Casimir inequalities for a spin-½ Heisenberg strip with four sites, one square and four hexagons per cell

Each cell n ∈ ℤ has spins aₙ, bₙ, cₙ and dₙ of length ½ (ħ = 1), and

H = Σₙ [4 (aₙ·bₙ + aₙ·cₙ + bₙ·dₙ + cₙ·dₙ) + 3 (aₙ·aₙ₊₁ + dₙ·dₙ₊₁)].

Bound the ground-state energy per cell, e, in exact rationals by adding angular momenta.

Bounds and percentage ranges are rounded outwards (lower ends down, upper ends up). The gap and percentages come from the printed bounds.

Averaged over n, let x = ⟨aₙ·bₙ + aₙ·cₙ + bₙ·dₙ + cₙ·dₙ⟩/4 and y = ⟨aₙ·aₙ₊₁ + dₙ·dₙ₊₁⟩/2, so that e = 16x + 6y. A block here is two groups of spins, with one coupling inside each and one between them. The pairs in a group of total length A add up to [A(A + 1) − Σs(s + 1)]/2, and groups of lengths A ≥ B have a scalar product in [−B(A + 1), AB]. A block's lowest level, averaged over its images under the lattice's symmetries, is a linear inequality on the means, and a linear program combines these.

Single bonds give x ≥ −3/4 and y ≥ −3/4, so e ≥ −12 − 9/2 = −33/2 = −16.5.

Blocks of three spins:
- a₁·(b₁ + c₁) ≥ −½×(1 + 1), so x ≥ −1/2 (the last optimum had −3/4).
- a₁·(b₁ + a₂) ≥ −½×(1 + 1), so x + y ≥ −1 (was −3/2).
Then e = 10x + 6(x + y) ≥ −5 − 6 = −11. An optimal point is x = −1/2, y = −1/2.

Blocks of four spins:
- a₁·(b₁ + c₁ + a₂) ≥ −½×(3/2 + 1), so 2x + y ≥ −5/4 (was −3/2).
Then e = 4x + 6(2x + y) ≥ −2 − 15/2 = −19/2 = −9.5. An optimal point is x = −1/2, y = −1/4. Such blocks of five or six gain nothing in x and y alone.

All two-group blocks of up to six among nine consecutive spins (ordered a₁, b₁, c₁, d₁, a₂, …), with 13 unknowns, stay at −19/2.

From above, take products of blocks in which two groups at full length are coupled to their least total spin. The projection theorem gives the moments, and a bond between blocks has their product. Periods of 1 and 2 cells were searched.
- Single spins, repeated every two cells: point a₁, d₁, b₂, c₂ up and b₁, c₁, a₂, d₂ down. Then x = −1/4 and y = −1/4, so e ≤ −11/2 = −5.5.
- Pairs, repeated every cell: couple a₁ with b₁ to a singlet, so that ⟨a₁·b₁⟩ = −3/4; likewise c₁ with d₁. Then x = (−2×3/4 + 2×0)/4 = −3/8 and y = 0, so e ≤ −6.
- Up to five spins, repeated every cell: couple a₁ + d₁ (spin 1) with b₁ + c₁ (spin 1) to a singlet, so that, for example, ⟨a₁·b₁⟩ = −1/2. Then x = −1/2 and y = 0, so e ≤ −8.

Numerically, weighted clusters of 13 spins certify e ≥ −8.548 (0.4 s for the best cluster tried), and a matrix-product state of bond dimension 32 certifies e ≤ −8.475 (1 s). The gap between the rational bounds −19/2 and −8 is 1.50, about 18% of |e| ≈ 8.475. By the numerical bounds, the rational lower bound's own error is 63 to 69% of that gap.

The matrix-product state has x = −0.4686 and y = −0.1629 (uncertified). Its excess over −19/2 is the sum of each inequality's slack times its multiplier:

inequality | slack | multiplier | product
x ≥ −1/2 | 0.0314 | 4 | 0.1256
2x + y ≥ −5/4 | 0.1499 | 6 | 0.8994

These products, from the rounded means, add up to 1.0250.

With coupling J on the y bonds, e = 16x + 2Jy. Other blocks then matter too:
- a₂·(a₁ + b₂ + c₂ + a₃) ≥ −½×(2 + 1), so x + y ≥ −3/4.
- a₂·(a₁ + a₃) ≥ −½×(1 + 1), so y ≥ −1/2.

J | optimal x, y | e ≥
0 to 8 | −1/2, −1/4 | −8 − (1/2)J
8 to 16 | −1/4, −1/2 | −4 − J